A lower bound on the ³P energy of Ge²⁴⁺, starting from three moments of the distance between electrons

In Ge²⁴⁺, N = 8 electrons move around a fixed nucleus of charge Z = 32. In atomic units their nonrelativistic Hamiltonian is H = Σ h_i + Σ 1/r_ij, with h = −½∇² − Z/r and the second sum over the 28 pairs. We bound E, the lowest energy with total spin S = 1, orbital angular momentum L = 1 and even parity, in the continuum and not just in a basis set. H conserves those and the z components of S and L, so we fix them all. States and levels of H always mean those of this sector. Working is shown rounded, but the final bounds have been verified in interval arithmetic from the exact integrals. Bounds on E are rounded outwards, and the windows between them come from the printed numbers. Some other working uses unrounded values, so its last digits may not match, and a number printed as zero may only be small.

Shells and pairs
The levels of h are −Z²/2n², which is −512 for the K shell (1s) and −128 for the L shell (2s and 2p). Call everything orthogonal to them external, or X. There h ≥ −Z²/18 = −56.9. The lowest occupation of the shells is K²L⁶, with a one-electron energy of −(7/4)Z² = −1792. Its only ³P term comes from the configuration 1s² 2s² 2p⁴.

The mean of any function of r₁₂ in a pair state is a combination of the direct and exchange radial integrals F^k and G^k of its k-th Legendre component. For Z = 1 these are:
integral | r₁₂ | 1/r₁₂ | 1/r₁₂²
F⁰(1s,1s) | 35/16 | 5/8 | 2/3
F⁰(1s,2s) | 1007/162 | 17/81 | 0.09007
G⁰(1s,2s) | −896/19683 | 16/729 | 512/10935
F⁰(1s,2p) | 2549/486 | 59/243 | 0.08833
G¹(1s,2p) | −896/2187 | 112/2187 | 256/3645
F⁰(2s,2s) | 2167/256 | 77/512 | 4/105
F⁰(2s,2p) | 2001/256 | 83/512 | 17/420
G¹(2s,2p) | −837/256 | 45/512 | 3/56
F⁰(2p,2p) | 1815/256 | 93/512 | 11/210
F²(2p,2p) | −165/256 | 45/512 | 2/21

They scale as 1/Z, Z and Z². Here are the pair states at Z = 32, with the mean number of pairs that the ³P term has in each.
pair | number | integrals | ⟨r₁₂⟩ | ⟨1/r₁₂⟩ | ⟨1/r₁₂²⟩
1s² ¹S | 1 | F⁰ | 0.06836 | 20.00 | 682.7
1s2s ¹S | 1 | F⁰ + G⁰ | 0.1928 | 7.418 | 140.2
1s2s ³S | 3 | F⁰ − G⁰ | 0.1957 | 6.014 | 44.28
1s2p ¹P° | 2 | F⁰ + (1/3)G¹ | 0.1596 | 8.316 | 114.4
1s2p ³P° | 6 | F⁰ − (1/3)G¹ | 0.1682 | 7.223 | 66.48
2s² ¹S | 1 | F⁰ | 0.2645 | 4.812 | 39.01
2s2p ¹P° | 2 | F⁰ + (1/3)G¹ | 0.2102 | 6.125 | 59.73
2s2p ³P° | 6 | F⁰ − (1/3)G¹ | 0.2783 | 4.250 | 23.16
2p² ¹S | 1/3 | F⁰ + (2/5)F² | 0.2135 | 6.938 | 92.65
2p² ³P | 4 | F⁰ − (1/5)F² | 0.2256 | 5.250 | 34.13
2p² ¹D | 5/3 | F⁰ + (1/25)F² | 0.2208 | 5.925 | 57.54
The pairs 2s² ¹S and 2p² ¹S have the same symmetry. The element between them, −G¹(2s,2p)/√3, is 0.05899 for r₁₂ and −1.624 for 1/r₁₂.

The upper bound
Summed over the pairs, the repulsion is 20.00 + 7.418 + 3·6.014 + 2·8.316 + 6·7.223 + 4.812 + 2·6.125 + 6·4.250 + (1/3)·6.938 + 4·5.250 + (5/3)·5.925 = 181.2, so the hydrogenic state has the energy −1610.8. With Z − q in place of Z in its orbitals, it has −(7/4)(Z² − q²) + 5.662(Z − q). That is least at q = 1.62, and gives E ≤ −1615.3. Hydrogenic orbitals with the separate charges 31.6 for 1s, 30.1 for 2s and 28.7 for 2p, made orthogonal in order of n, give E ≤ −1617.9.

A first lower bound
Bazley's inequality says that 1/r₁₂ ≥ Π(Π r₁₂ Π)⁻¹Π for any projector Π on pair states. For each pair we may choose Π according to where the other electrons are, since that commutes with everything that acts on the pair. Take Π to project on the KK, KL or LL pair states, whichever makes the number of K electrons 2. The resulting Hamiltonian conserves the occupation of the shells. With two K electrons, each pair within the K and L shells keeps a repulsion of 1/⟨r₁₂⟩. The exception is 2s² ¹S with 2p² ¹S, whose 2 × 2 matrix has to be inverted. That gives them 4.029 and 4.991, with −1.113 between them. All other pairs keep nothing.

In K²L⁶ the repulsion kept is 14.63 + 5.186 + 3·5.111 + 2·6.264 + 6·5.946 + 4.029 + 2·4.757 + 6·3.593 + (1/3)·4.991 + 4·4.433 + (5/3)·4.530 = 145.4, which gives an energy of −1646.6. In K²L⁵X, the K and L electrons must have spin 1/2 or 3/2. Of such terms, 1s² 2s² 2p³ ⁴S° keeps the least repulsion, 14.63 + 5.186 + 3·5.111 + (3/2)·6.264 + (9/2)·5.946 + 4.029 + (3/2)·4.757 + (9/2)·3.593 + 3·4.433 = 111.9. In the same way, each other occupation that occurs in the sector has a floor under its energy.
occupation | one-electron energy ≥ | lowest term | repulsion kept | floor
K²L⁵X | −1720.9 | 1s² 2s² 2p³ ⁴S° | 111.9 | −1609.0
K²L⁴X² | −1649.8 | 1s² 2s² 2p² with 1s² 2p⁴ ³P | 83.2 | −1566.6
KL⁶X | −1336.9 | – | 0 | −1336.9
KL⁵X² | −1265.8 | – | 0 | −1265.8
L⁷X | −952.9 | – | 0 | −952.9
L⁶X² | −881.8 | – | 0 | −881.8
Of the remaining occupations that symmetry doesn't rule out, K²L³X³ has the lowest floor, −1519.8.
Every floor is higher, so E ≥ −1646.7.

Spending the spare energy
The other occupations have energy to spare, and we can trade it for more repulsion in the lowest one. Write V = 1/r₁₂, W = Π(Π r₁₂ Π)⁻¹Π and Q = 1 − Π. Bazley's inequality loses Δ = ΠVΠ − W. For any operator Y, expanding (1 − r₁₂Y)†V(1 − r₁₂Y) ≥ 0 gives V ≥ Y + Y† − Y†r₁₂Y. With Y = (1 − τ)W + τVΠ, that is V ≥ ΠVΠ − (1 − τ)²Δ + τ(QVΠ + ΠVQ). The last term takes the pair out of Π, and we remove it by completing a square with any κ > 0:
V ≥ ΠVΠ − (1 − τ)²Δ − τ²σ²/κ − κQ, where σ² = ΠV²Π − (ΠVΠ)².
The best τ is Δκ/(Δκ + σ²), which recovers τΔ. In return, a pair that is outside Π now attracts with strength κ. We use this only where the other electrons' shells are those of K²L⁶ less a pair in Π, with its own κ and τ for KK, KL and LL pairs, and keep Bazley's inequality elsewhere.

For example, 1s2p ³P° has Δ = 7.223 − 1/0.1682 = 1.28 and σ² = 66.48 − 7.223² = 14.3. For small κ a class of pairs recovers about κΔ²/σ². Q can be divided as well. Let a pair with both electrons external pay κ′ in place of κ. If σ′² is the share of σ² that comes from such states, then σ²/κ becomes (σ² − σ′²)/κ + σ′²/κ′. Finding σ′² takes further exact integrals, beyond the three moments. Summed over the pairs:
pairs | Δ | σ² | σ′² | Δ²/σ²
KK | 5.37 | 283 | 196 | 0.10
KL | 16.7 | 286 | 106 | 0.98
LL | 13.7 | 166 | 92.6 | 1.1

Each other occupation pays for every pair whose removal leaves the same shells as removing a pair from K²L⁶. Its spare energy, the height of its floor above −1646.6, has to cover both that payment and the gain in the bound.
occupation | spare energy | payment
K²L⁵X | 37.6 | 2κ_KL + 5κ_LL
K²L⁴X² | 80.0 | κ′_LL
KL⁶X | 309.7 | κ_KK + 6κ_KL
KL⁵X² | 380.8 | κ′_KL
L⁷X | 693.7 | 7κ_KK
L⁶X² | 764.8 | κ′_KK

The occupation with the least to spare for each payment is K²L⁵X. A unit of its spare energy buys at first 0.98/2 = 0.49 from KL pairs or 1.1/5 = 0.23 from LL pairs, if κ′ = κ. It pays nothing for KK pairs, so only the other occupations limit κ_KK. We optimize the prices in several forms, to two digits, and note which occupation has the least left over.
form | κ_KK | κ_KL | κ_LL | κ′_KK | κ′_KL | κ′_LL | least left over | gain
all equal | 4.3 | 4.3 | 4.3 | 4.3 | 4.3 | 4.3 | K²L⁵X | 7.4
only KK pairs | 98 | 0 | 0 | 98 | 0 | 0 | L⁷X | 3.5
only KK and KL pairs | 97 | 13 | 0 | 97 | 13 | 0 | K²L⁵X | 10.7
only KK and LL pairs | 97 | 0 | 5.9 | 97 | 0 | 5.9 | K²L⁵X | 8.0
κ′ = κ in each class | 97 | 10 | 1.2 | 97 | 10 | 1.2 | K²L⁵X | 10.9
all free | 97 | 7.1 | 1.8 | 750 | 360 | 65 | K²L⁵X | 14.4

The proof
KK pairs: σ²/κ is 86.5/97 + 196/750 = 1.15, so take τ = 0.82 ≈ 5.37/(5.37 + 1.15). The loss is 0.18²·5.37 + 0.82²·1.15 = 0.949.
KL pairs: σ²/κ is 180/7.1 + 106/360 = 25.6, so take τ = 0.39 ≈ 16.7/(16.7 + 25.6). The loss is 0.61²·16.7 + 0.39²·25.6 = 10.1.
LL pairs: σ²/κ is 73.3/1.8 + 92.6/65 = 42.1, so take τ = 0.25 ≈ 13.7/(13.7 + 42.1). The loss is 0.75²·13.7 + 0.25²·42.1 = 10.3.
So K²L⁶ keeps a repulsion of 181.2 − 21.4 = 159.8, for an energy of −1632.2. After paying, the lowest other floors are −1609.0 − 2·7.1 − 5·1.8 = −1632.2 for K²L⁵X, −952.9 − 7·97 = −1631.9 for L⁷X and −881.8 − 750 = −1631.8 for L⁶X².

Result
−1632.3 ≤ E ≤ −1617.9. The window of 14.4 is 7.9% of the hydrogenic state's repulsion, where Bazley's inequality alone left 28.8.